From density inequalities to an energy bound: Gd⁵⁺

The gadolinium ion Gd⁵⁺ has 59 electrons and a fixed nucleus, with H = Σᵢ(−½∇ᵢ² − 64/rᵢ) + W (continuum, nonrelativistic, atomic units), where W sums 1/rᵢⱼ over 1711 pairs. A state with density ρ has kinetic energy T ≥ K∫ρ^(5/3) with K = 2.235 (Lieb–Thirring, with Frank, Hundertmark, Jex and Nam's constant), and ⟨W⟩ ≥ D(ρ) − C∫ρ^(4/3) with C = 1.68 (Lieb–Oxford), where D is the Hartree energy. Use them to bound Gd⁵⁺'s lowest energy E.

Bounds are rounded outwards (lower ones down, upper ones up). Gaps and percentages come from the printed numbers.

The Hartree–Fock determinant [Xe] 4f⁵ ⁶H° gives E ≤ −10815. It has T = 10815 against K∫ρ^(5/3) = 7993, and a repulsion 234 below its Hartree energy against the allowance C∫ρ^(4/3) = 509 (ρ spherically averaged). So Lieb–Thirring gives away 2822, or 26% of T, and Lieb–Oxford 275.

Without W, Lieb–Thirring gives E ≥ −1.471 × 64² × 59^(1/3) ≥ −23457, where the exact shells give −64²(2/2 + 8/8 + 18/18 + 31/32) ≥ −16256. To keep W, use D(ρ) ≥ ∫Vρ − D(σ), which drops D(ρ − σ) ≥ 0. Here σ is a sum of Gaussians of charges q and radii a, with the potential V = Σq erf(r/a)/r. Then E ≥ 59μ − D(σ) + ∫min[Kρ^(5/3) − Cρ^(4/3) − (64/r − V + μ)ρ], minimized over ρ at each point. With (q, a) = (1.4, 0.011), (7.9, 0.052), (21.8, 0.17), (27.2, 0.51) and μ = −4.3, E ≥ −16855. That is still 599 below the bare shells.

Instead, apply Lieb–Thirring only to a share ε of T, just to tame the concave term, and keep the rest exact. As f(ρ) = εKρ^(5/3) − Cρ^(4/3) ≥ −C²ρ/(4εK), that costs about εT + 59C²/(4εK) = 10815ε + 18.6/ε, which suggests ε ≈ 0.041. The full bound is best at ε = 0.04, which leaves 59 electrons in h = −0.48∇² − 64/r + V − C²/(0.16K), a shift of about 7.89. Then (q, a) = (1.2, 0.013), (5.6, 0.055), (16.5, 0.16), (23.1, 0.47), (12.5, 1.1) gives D(σ) ≤ 4159.77 (the unrounded sum of self-energies near 44.2, 227, 679, 453, 56.7 and cross terms near 134, 139, 66.5, 15.4, 616, 308, 71.7, 866, 209, 272) and, per electron, the lower bounds 1s² −1791.05, 2s² −290.54, 2p⁶ −276.16, 3s² −71.20, 3p⁶ −64.93, 3d¹⁰ −53.26, 4s² −21.77, 4p⁶ −19.37, 4d¹⁰ −15.12, 5s² −11.14, 5p⁶ −10.46, 4f⁵ −10.04, so E ≥ −7330.92 − 4159.77 ≥ −11491.

A better line under f is a tangent to its convex envelope g, taken at the local value of σ: f(ρ) ≥ g(σ) + g′(σ)(ρ − σ). For ε = 0.059, g = f above ρ = (C/(2εK))³ = 258, where the determinant has about 15 electrons. Now h = −0.4705∇² − 64/r + V + g′(σ), with (q, a) = (0.17, 0.007), (1.2, 0.016), (5.5, 0.057), (16.6, 0.16), (23.5, 0.47), (11.9, 1.1). The tables give its terms at a few radii (adding V's parts as rounded), and then its filled levels beside the unscreened ones.

r | σ | V | g′(σ)
0.01 | 53100 | 16 + 75 + 108 + 117 + 56 + 12 = 384 | 226
0.03 | 6350 | 6 + 40 + 100 + 116 + 56 + 12 = 330 | 33.9
0.1 | 779 | 2 + 12 + 54 + 103 + 56 + 12 = 239 | −2.00
0.3 | 50.2 | 0.6 + 4.0 + 18.3 + 54.9 + 49.6 + 11.9 = 139.3 | −5.35
1 | 1.14 | 0.2 + 1.2 + 5.5 + 16.6 + 23.4 + 9.5 = 56.4 | −5.35
3 | under 0.001 | 0.06 + 0.40 + 1.83 + 5.53 + 7.83 + 3.97 = 19.62 | −5.35

subshell | electrons | −64²/(1.882n²) | determinant's orbital energy | level ≥
1s | 2 | −2176 | −1750 | −1707.91
2s | 2 | −544 | −285 | −280.65
2p | 6 | −544 | −271 | −268.43
3s | 2 | −242 | −66.9 | −67.73
3p | 6 | −242 | −60.5 | −62.14
3d | 10 | −242 | −48.8 | −51.51
4s | 2 | −136 | −16.2 | −19.03
4p | 6 | −136 | −13.6 | −16.79
4d | 10 | −136 | −8.94 | −12.72
5s | 2 | −87.1 | −4.16 | −8.60
5p | 6 | −87.1 | −3.28 | −7.95
4f | 5 | −136 | −3.61 | −7.62

With D(σ) ≤ 4200.01 (the unrounded sum of self-energies near 1.65, 35.9, 212, 687, 469, 51.4 and cross terms near 13.2, 18.4, 19.9, 9.59, 2.08, 126, 140, 67.7, 14.6, 607, 308, 67.0, 887, 201, 264) and ∫[σg′(σ) − g(σ)] ≤ 182.03, E ≥ −6980.10 − 4200.01 − 182.03 ≥ −11363. Other shares, with σ refitted, give:

ε | constant shift: E ≥ | tangent: E ≥ | gain
0.01 | −12554 | −12553 | 1
0.03 | −11533 | −11487 | 46
0.1 | −11947 | −11425 | 522
0.2 | −13323 | −11721 | 1602

Evaluating each step in the determinant splits the gap (uncertified):

step | constant, ε = 0.04 | tangent, ε = 0.059
Lieb–Oxford | 275 | 275
Lieb–Thirring on εT | 113 | 166
replacing f by a line | 277 | 98
D(ρ − σ) | 1 | 1
the rest (orbital relaxation, mesh and rounding) | 10 | 8

The pointwise, constant and tangent bounds miss the determinant by 56%, 6.3% and 5.1% of its energy. In the last, Lieb–Oxford causes 50% of the gap. The bound −11363 closes 90% of the bare shells' gap. Onsager's smearing, which needs no share of T, gives the best bound, E ≥ −11039. The pointwise, constant and tangent bounds took 0.9, 2 and 10 seconds, but the constant one started from the σ of Onsager's bound, which took 12.